Weighted clusters for the mixed-spin (1/2, 1) Heisenberg model on a 4/9-depleted body-centred cubic lattice, J = (1, 0.5, 0.4)

Spins 1/2 (A and B sites) and 1 (C sites) sit on an infinite body-centred cubic lattice with 4/9 of its sites removed. Its 3D cell has five sites (A1, A2, B1, B2, C), and B1(1,0,0) is B1 shifted by (1,0,0) cells. Each cell's nine bonds form three symmetry classes:
class 1, J₁ = 1: A1–B1, A1–B1(1,0,0), A1–B1(0,−1,0), A2–B2, A2–B2(−1,0,0), A2–B2(0,1,0) (making sheets)
class 2, J₂ = 0.5: A1–C(0,0,−1), A2–C (making three-site paths)
class 3, J₃ = 0.4: A1–A2 (making dimers)
H = Σ J Sᵢ·Sⱼ counts each bond once, with ħ = 1. Bound the ground-state energy per site, e.

Bounds are rounded outwards (lower ones down, upper ones up). Gaps and percentages come from the printed numbers.

Let c₁, c₂, c₃ be the means of ⟨S·S⟩ over each class. Then e = 1.2 c₁ + 0.2 c₂ + 0.08 c₃. Adding angular momenta shows 3c₁ ≥ −5/4 on a three-arm star (A1, B1, B1(1,0,0), B1(0,−1,0)), 3c₁ + c₃ ≥ −3/2 on a four-arm star (A1, A2, B1, B1(1,0,0), B1(0,−1,0)) and 3c₁ + c₂ ≥ −7/4 on a four-arm star (A1, B1, B1(1,0,0), B1(0,−1,0), C(0,0,−1)). Multiplying by 0.12, 0.08 and 0.2 and summing gives e ≥ −0.6200.

Any state bounds e from above. These repeat a unit along the given cell vectors, perhaps with commuting or disjoint gates on top, so that interval arithmetic can evaluate them on the infinite lattice.
optimized unit | repeated by | e ≤
ten unentangled spins | (1,0,0) (0,1,0) (0,0,2) | −0.42 + 10⁻⁶
ten spins with 18 commuting gates exp(−iθSᶻSᶻ), one a bond, in local axes | (1,0,0) (0,1,0) (0,0,2) | −0.5342
one 10-site cluster | (1,0,0) (0,1,0) (0,0,2) | −0.4793
one 14-site and one 1-site cluster joined by two 4-site and two 3-site gates | (2,1,0) (1,2,0) (0,0,1) | −0.5135

For Anderson's cluster bound, spread one cell's total couplings, 6 for c₁, 1 for c₂ and 0.4 for c₃, over the matching terms in a cluster, to make an operator W. Averaged over its symmetry copies, ⟨W⟩ = 5e in the ground state, so e ≥ λ/5 for its lowest eigenvalue λ. The weights can be tuned, and other terms added with weights that cancel over equivalent places, since neither changes that average. These are six of 48 clusters tried with tuned weights, each the best trade-off of bound and simplicity in its size range, except IV, picked as a weaker contrast:
I, A1 with its five neighbours: A1, A2, C(0,0,−1), B1, B1(1,0,0), B1(0,−1,0)
II, A1 with its five neighbours and two further sites: A1, A2, B1, B1(1,0,0), B1(0,−1,0), C(0,0,−1), A1(−1,0,0), A1(0,1,0)
III, a class-1 bond with its six neighbours and two further sites: A1, B1, C(0,0,−1), A2, A1(−1,0,0), A1(0,1,0), B1(1,0,0), B1(0,−1,0), B1(1,1,0), B1(−1,−1,0)
IV, a class-3 bond with its eight neighbours and two further sites: A1, A2, C, C(0,0,−1), A1(0,0,1), A2(0,0,−1), B1, B2, B1(1,0,0), B1(0,−1,0), B2(−1,0,0), B2(0,1,0)
V, A1 with its five neighbours and seven further sites: A1, A2, C(0,0,−1), A2(0,0,−1), B1, B1(1,0,0), B1(0,−1,0), A1(1,0,0), A1(−1,0,0), A1(0,1,0), A1(0,−1,0), A1(1,1,0), A1(−1,−1,0)
VI, A1 with its five neighbours and eight further sites: A1, A2, C(0,0,−1), A2(0,0,−1), C, B1, B1(1,0,0), B1(0,−1,0), A1(1,0,0), A1(−1,0,0), A1(0,1,0), A1(0,−1,0), A1(1,1,0), A1(−1,−1,0)

The table has certified lower bounds on e, with the number of free weights in brackets. The gap is from a row's best bound to the best trial state's energy, relative to that energy's magnitude, 0.5342.
cluster | sites | bonds by class | equal weights | tuned weights | added pair terms | added four-site terms | gap | seconds
I | 6 | 3+1+1 | −0.5915 | none free | none free | none free | 11% | <0.1
II | 8 | 5+1+1 | −0.6225 | −0.5880 (2) | −0.5837 (6) | −0.5837 (22) | 9.3% | 0.3
III | 10 | 7+1+1 | −0.6538 | −0.5845 (3) | −0.5734 (11) | −0.5728 (68) | 7.2% | 2
IV | 12 | 6+4+1 | −0.6371 | −0.5906 (1) | none free | none free | 11% | 0.9
V | 13 | 9+2+1 | −0.6678 | −0.5791 (2) | −0.5767 (4) | −0.5764 (10) | 7.9% | 3
VI | 14 | 9+3+1 | −0.6656 | −0.5782 (3) | −0.5712 (6) | not run | 6.9% | 16
On VI, tuned weights close 67% of the gap from −0.6656 and added pair terms 5.3%. The 10 sites of III beat the 12 of IV by 0.0178.

Number the sites of V from 1 to 13. Each row's terms share its weight evenly.
for | terms | equal weight | mean in a ground state of that W | tuned weight
c₁ | 1–5, 1–6, 1–7 | 2 | −0.228 | 4.77
c₁ | 5–9, 5–10, 6–8, 6–12, 7–11, 7–13 | 4 | −0.476 | 1.23
c₂ | 1–3 | 0.5 | −0.694 | 0.96
c₂ | 3–4 | 0.5 | −0.984 | 0.04
c₃ | 1–2 | 0.4 | −0.348 | 0.4
Equal weights let c₁ be −0.476 on 5–9 but −0.228 on the equivalent 1–5. Tuning gives these two terms the weights 0.21 and 1.6, and both means become −0.369 in a mixture of the tuned W's lowest states. For total Sᶻ = 0, 1, 2, 3, 4, W's lowest levels are −2.8954, −2.8954, −2.8432, −2.7526, −2.6133, and no other sector goes below the least of them. With these rounded weights, interval Cholesky factorization proves W ≥ −2.8954, so e ≥ −0.5791.

That optimum still tells apart operators that the lattice makes equivalent. Added terms equalize the set below.
added terms | mean beforehand | weight
S·S on 1–8, 1–9, 1–10, 1–11, 1–12, 1–13 | 0.221 | −0.48
S·S on 8–11, 9–13, 10–12 | 0.240 | 0
S·S on 8–12, 9–10, 11–13 | 0.250 | 0.48
The five earlier weights are now 4.65, 1.35, 0.96, 0.04, 0.4. With this rounding, W ≥ −2.8832, so e ≥ −0.5767, a gain of 0.0024.

The best lower bound is the table's entry for VI with added pair terms, whose certificate isn't printed. So −0.5712 ≤ e ≤ −0.5342, which is 0.1142 to 0.1512 below the unentangled state's −0.42. Quantum Monte Carlo on 1280 sites at temperature 1/20 gives an uncertified −0.5445 ± 0.0001, 72% of the way from the lower bound to the upper.
uncertified mean | optimum of cluster VI | best trial state | difference × coefficient in e
c₁ | −0.3630 | −0.3315 | 0.0378
c₂ | −0.6023 | −0.5984 | 0.0008
c₃ | −0.1885 | −0.2099 | −0.0017
The last column adds up to 0.0369, which differs from cluster VI's gap of 0.0370 owing to rounding.

Retuning cluster V, without added terms, at other values of J₃ gives these bounds, beside its uncertified means:
J₃ | e ≥ | c₁ | c₂ | c₃
−0.2 | −0.5697 | −0.37 | −0.60 | 0.19
0 | −0.5636 | −0.37 | −0.59 | −0.03
0.2 | −0.5708 | −0.37 | −0.59 | −0.19
0.6 | −0.5884 | −0.37 | −0.59 | −0.24
0.8 | −0.5987 | −0.37 | −0.58 | −0.27
1.2 | −0.6219 | −0.36 | −0.56 | −0.31
Used as a trial state at another J₃, the original ground state has energy e + (0.2 c₃)(J₃ − 0.4), which can't be below that row's bound. Since e ≤ −0.5342, J₃ = 1.2 gives c₃ ≥ (−0.6219 + 0.5342)/0.16 ≥ −0.549.